Particular solutions in a convex quadrilateral

The vertices are A(0, 0), B(2, 1), C(3, 2) and D(0, 1), anticlockwise. Enclose the lowest eigenvalues of the continuum −∇² with hard walls.

Bounds are rounded outwards (lower ones down, upper ones up), and the relative error ε is rounded up.

In polar coordinates about a corner, with θ = 0 on the next side and continuous across the polygon, write [ν] = J_ν(4.28r) sin νθ. If ν is a multiple of 180°/angle, this vanishes on both adjacent sides. The sum u of the terms below solves −∇²u = 4.28²u exactly, and is fitted to be small on the walls. Every fit starts from an accurate finite-element estimate of the level.

corner | angle | terms | r, θ at (0.8, 0.8) | value there
A | 63.43° | 0.57[2.838] + 0.23[5.675] | 1.131, 18.4° | 0.1978
B | 161.57° | 0.23[1.114] − 0.38[2.228] + 0.5[3.342] − 0.24[4.456] + 0.4[5.571] − 0.68[6.685] − 0.54[7.799] | 1.217, 144.5° | 0.3617
C | 26.57° | 0.17[6.776] | 2.506, 10.2° | 0.0036
D | 108.43° | 0.83[1.660] − 0.52[3.320] + 0.43[4.980] − 0.14[6.640] | 0.8246, 76.0° | 0.4401

side | u at its midpoint, corner by corner | proved bound on its size along the side
AB | 0.004 + 0.008 = 0.012 | 0.026
BC | −0.005 − 0.024 = −0.029 | 0.032
CD | −0.028 + 0.036 = 0.008 | 0.025
DA | 0.003 − 0.005 = −0.002 | 0.026

On the disc of radius 0.35 about (0.8, 0.8), the angular mean of u is 1.003 J₀(4.28r), whose square integrates to 1.003²π×0.35²(J₀² + J₁²), with J₀ = 0.513 and J₁ = 0.558 at the rim. So ‖u‖ ≥ 0.471. Then ε = (wall maximum)√area/‖u‖ ≤ 0.032√2/0.471 ≤ 0.097, and Moler–Payne puts a level between 4.28²/(1 ± ε), in [16.6, 20.3]. It is λ₁, since finite elements prove λ₂ ≥ 25.1. Longer sums, with the wavenumber refitted, give:

terms | relative error ε | lower | upper | time
16 | 0.043 | 17.5 | 19.2 | 0.2 s
24 | 0.0073 | 18.21 | 18.49 | 0.3 s
32 | 0.0020 | 18.315 | 18.389 | 0.3 s
40 | 5.8×10⁻⁵ | 18.3509 | 18.3531 | 0.4 s
48 | 1.4×10⁻⁵ | 18.35175 | 18.35228 | 0.5 s

With one corner left out and all 32 terms placed at the others, ε is 0.0079 without B (ν = 1.114), 0.0073 without A (ν = 2.838), 0.0070 without D (ν = 1.660) and 0.0021 without C (ν = 6.776).

Higher levels are enclosed in the same way, and numbered by finite-element bounds on their neighbours.

level | the one before ≤ | the next ≥ | ε, 48 terms | enclosure
2 | 18.4 | 33.6 | 1.5×10⁻⁵ | 25.40231 to 25.40308
3 | 25.5 | 44.4 | 3.5×10⁻⁵ | 34.1188 to 34.1213
4 | 34.2 | 56.6 | 0.00050 | 45.235 to 45.281